Anticommutation bounds for Ising bonds with mixed axes on a sawtooth chain of 5 triangles

With Pauli matrices X, Y, Z on 11 sites, H is the sum of
3XᵢXⱼ on i–j = 1–2, 3–4, 4–5, 5–6, 6–7, 7–8, 8–9, 10–11
2ZᵢZⱼ on i–j = 1–3, 2–3, 5–7, 9–10, 9–11
YᵢYⱼ on i–j = 3–5, 7–9
Bound its lowest eigenvalue E₀.

Bounds, including those on the stars' eigenvalues, are rounded outwards (lower ones down, upper ones up). Percentages come from the printed bounds.

The 15 terms alone give E₀ ≥ −8×3 − 5×2 − 2×1 = −36. If strings P anticommute in pairs, (Σ cP)² = Σ c². Split H into such groups, and add up their minima:
  3X₁X₂ + 2Z₁Z₃ ≥ −√13
  3X₃X₄ + 2Z₂Z₃ + Y₃Y₅ ≥ −√14
  3X₄X₅ ≥ −3
  3X₅X₆ ≥ −3
  3X₆X₇ + 2Z₅Z₇ + Y₇Y₉ ≥ −√14
  3X₇X₈ ≥ −3
  3X₈X₉ + 2Z₉Z₁₀ ≥ −√13
  3X₁₀X₁₁ + 2Z₉Z₁₁ ≥ −√13
So E₀ ≥ −3×√13 − 2×√14 − 3×3 ≥ −27.300.

Halving some terms between two groups does better:
  3X₁X₂ + 2Z₂Z₃ ≥ −√13
  3X₃X₄ + 2Z₁Z₃ + 0.5Y₃Y₅ ≥ −√13.25
  3X₄X₅ + Z₅Z₇ + 0.5Y₃Y₅ ≥ −√10.25
  3X₅X₆ ≥ −3
  3X₆X₇ ≥ −3
  3X₇X₈ + Z₅Z₇ + 0.5Y₇Y₉ ≥ −√10.25
  3X₈X₉ + 2Z₉Z₁₀ + 0.5Y₇Y₉ ≥ −√13.25
  3X₁₀X₁₁ + 2Z₉Z₁₁ ≥ −√13
So E₀ ≥ −2×√13 − 2×√13.25 − 2×√10.25 − 2×3 ≥ −26.895.

Or split H into stars, each with half of each of one site's bonds. Their lowest eigenvalues are at least −1.803 for {1,2,10,11}, −2.55 for {3,9}, −3 for {4,6,8} and −3.202 for {5,7}, so E₀ ≥ −27.716.

From above, take a stabilizer state with X₁X₂ = X₃X₄ = X₄X₅ = X₅X₆ = X₆X₇ = X₇X₈ = X₈X₉ = X₁₀X₁₁ = −1. The other 7 terms average 0, as each anticommutes with one of these (Z₁Z₃ with X₁X₂, Z₂Z₃ with X₁X₂, Z₅Z₇ with X₄X₅, Z₉Z₁₀ with X₈X₉, Z₉Z₁₁ with X₈X₉, Y₃Y₅ with X₃X₄, Y₇Y₉ with X₆X₇). So E₀ ≤ −8×3 = −24.

A Lanczos vector on 2048 states certifies E₀ ≤ −26.68240. Relative to that upper bound, the groups are 0.80% off, the stars 3.9% and the stabilizer state 10%. A moment bound minimizes ⟨H⟩ requiring only ⟨O†O⟩ ≥ 0, for O in the span of 1 and:
  the 33 single Paulis (28 moments after symmetry): no gain over −36
  the 15 terms, knowing only which anticommute (Lovász): E₀ ≥ −26.6907, 0.031% off
  the terms, with their true products (41 moments): E₀ ≥ −26.6907, 0.031% off
  + all strings on a site or bond (183 moments): E₀ ≥ −26.6843, 0.0071% off
  + products of touching terms (230 moments, 0.1 s): E₀ ≥ −26.6825, <0.001% off
  + products of any two terms (520 moments, 0.4 s): E₀ ≥ −26.6825, <0.001% off

Uncertified means of each type of term:
term | Lovász | last relaxation | a ground state
XX | −0.905 | −0.906 | −0.906
ZZ | −0.475 | −0.474 | −0.474
YY | −0.103 | −0.094 | −0.094